Matching powers in a factorization for a well with exponential walls

(a) A particle on the line has H = −d²/dx² + V with V = (1/4)e^(−4x) − (3/2)e^(−x) − (9/2)e^x + (9/4)e^(2x) (ħ²/2m = 1). E₀ is its lowest energy. Choose the factorization so as to cancel as much of V as possible. Does it give E₀ exactly?
(b) As in (a), with V = (1/4)e^(−4x) + e^(−2x) − (3/2)e^(−x) − (15/2)e^x + (9/4)e^(2x).
(c) As in (a), with V = (1/4)e^(−4x) + 2e^(−2x) − (3/2)e^(−x) − (21/2)e^x + (9/4)e^(2x).

Bounds are rounded outwards (lower ones down, upper ones up). Percentages come from the rounded numbers as printed.

(a) Put y = e^(−x) > 0, so that y′ = −y and V = y⁴/4 − 3y/2 − 9/(2y) + 9/(4y²).

For real W(x), integrating ‖ψ′ + Wψ‖² by parts gives H = A†A + U, with A = d/dx + W and U = V + W′ − W². As A†A ≥ 0, E₀ ≥ inf U, and a number lies under U if the difference can be written with no negative term. Take W = ay² + by + k + s/y, and cancel the coefficients in U of
  y⁴: 1/4 − a² = 0, take a = −1/2
  y³: −2ab = b = 0, so b = 0
  y²: −2ak − b² − 2a = k + 1 = 0, so k = −1
  y: −2as − 2bk − b − 3/2 = s − 3/2 = 0, so s = 3/2

With W = −y²/2 − 1 + 3/(2y),
  W′ = y² + 3/(2y) and W² = y⁴/4 + y² − 3y/2 + 1 − 3/y + 9/(4y²)
  U = −1
is constant. A annihilates χ = exp(−∫W), and W runs from −∞ to ∞, so χ decays at both ends. So E₀ = −1 exactly.

For comparison: take ψ = φ = y^(7/2) e^(−3y), so that ψ′/φ = 3y − 7/2. Averaging over the normalized φ², ⟨yⁿ⁺¹⟩/⟨yⁿ⟩ = (n + 7)/6, so ⟨1/y²⟩ = 6/5, ⟨1/y⟩ = 1, ⟨y⟩ = 7/6, ⟨y²⟩ = 14/9 and ⟨y⁴⟩ = 35/9. Then
  kinetic = ⟨9y² − 21y + 49/4⟩ = 14 − 49/2 + 49/4 = 7/4
  potential = ⟨y⁴/4 − 3y/2 − 9/(2y) + 9/(4y²)⟩ = 35/36 − 7/4 − 9/2 + 27/10 = −116/45
and E₀ ≤ 7/4 − 116/45 = −149/180 < −0.8277. That is too high by 6.8% of the zero-point energy (2.52).

(b) Put y = e^(−x) > 0, so that y′ = −y and V = y⁴/4 + y² − 3y/2 − 15/(2y) + 9/(4y²).

Take W = ay² + by + k + s/y, and cancel the coefficients in U of
  y⁴: 1/4 − a² = 0, take a = −1/2
  y³: −2ab = b = 0, so b = 0
  y²: −2ak − b² − 2a + 1 = k + 2 = 0, so k = −2
  y: −2as − 2bk − b − 3/2 = s − 3/2 = 0, so s = 3/2

With W = −y²/2 − 2 + 3/(2y),
  W′ = y² + 3/(2y) and W² = y⁴/4 + 2y² − 3y/2 + 4 − 6/y + 9/(4y²)
  U = −4
is constant. A annihilates χ = exp(−∫W), and W runs from −∞ to ∞, so χ decays at both ends. So E₀ = −4 exactly.

For comparison: take ψ = φ = y⁴ e^(−5y), so that ψ′/φ = 5y − 4. Averaging over the normalized φ², ⟨yⁿ⁺¹⟩/⟨yⁿ⟩ = (n + 8)/10, so ⟨1/y²⟩ = 50/21, ⟨1/y⟩ = 10/7, ⟨y⟩ = 4/5, ⟨y²⟩ = 18/25 and ⟨y⁴⟩ = 99/125. Then
  kinetic = ⟨25y² − 40y + 16⟩ = 18 − 32 + 16 = 2
  potential = ⟨y⁴/4 + y² − 3y/2 − 15/(2y) + 9/(4y²)⟩ = 99/500 + 18/25 − 6/5 − 75/7 + 75/14 = −19737/3500
and E₀ ≤ 2 − 19737/3500 = −12737/3500 < −3.63. That is too high by 13% of the zero-point energy (2.76).

(c) Put y = e^(−x) > 0, so that y′ = −y and V = y⁴/4 + 2y² − 3y/2 − 21/(2y) + 9/(4y²).

Take W = ay² + by + k + s/y, and cancel the coefficients in U of
  y⁴: 1/4 − a² = 0, take a = −1/2
  y³: −2ab = b = 0, so b = 0
  y²: −2ak − b² − 2a + 2 = k + 3 = 0, so k = −3
  y: −2as − 2bk − b − 3/2 = s − 3/2 = 0, so s = 3/2

With W = −y²/2 − 3 + 3/(2y),
  W′ = y² + 3/(2y) and W² = y⁴/4 + 3y² − 3y/2 + 9 − 9/y + 9/(4y²)
  U = −9
is constant. A annihilates χ = exp(−∫W), and W runs from −∞ to ∞, so χ decays at both ends. So E₀ = −9 exactly.

For comparison: take ψ = φ = y⁵ e^(−9y), so that ψ′/φ = 9y − 5. Averaging over the normalized φ², ⟨yⁿ⁺¹⟩/⟨yⁿ⟩ = (n + 10)/18, so ⟨1/y²⟩ = 9/2, ⟨1/y⟩ = 2, ⟨y⟩ = 5/9, ⟨y²⟩ = 55/162 and ⟨y⁴⟩ = 715/4374. Then
  kinetic = ⟨81y² − 90y + 25⟩ = 55/2 − 50 + 25 = 5/2
  potential = ⟨y⁴/4 + 2y² − 3y/2 − 21/(2y) + 9/(4y²)⟩ = 715/17496 + 55/81 − 5/6 − 21 + 81/8 = −96127/8748
and E₀ ≤ 5/2 − 96127/8748 = −74257/8748 < −8.48. That is too high by 15% of the zero-point energy (3.52).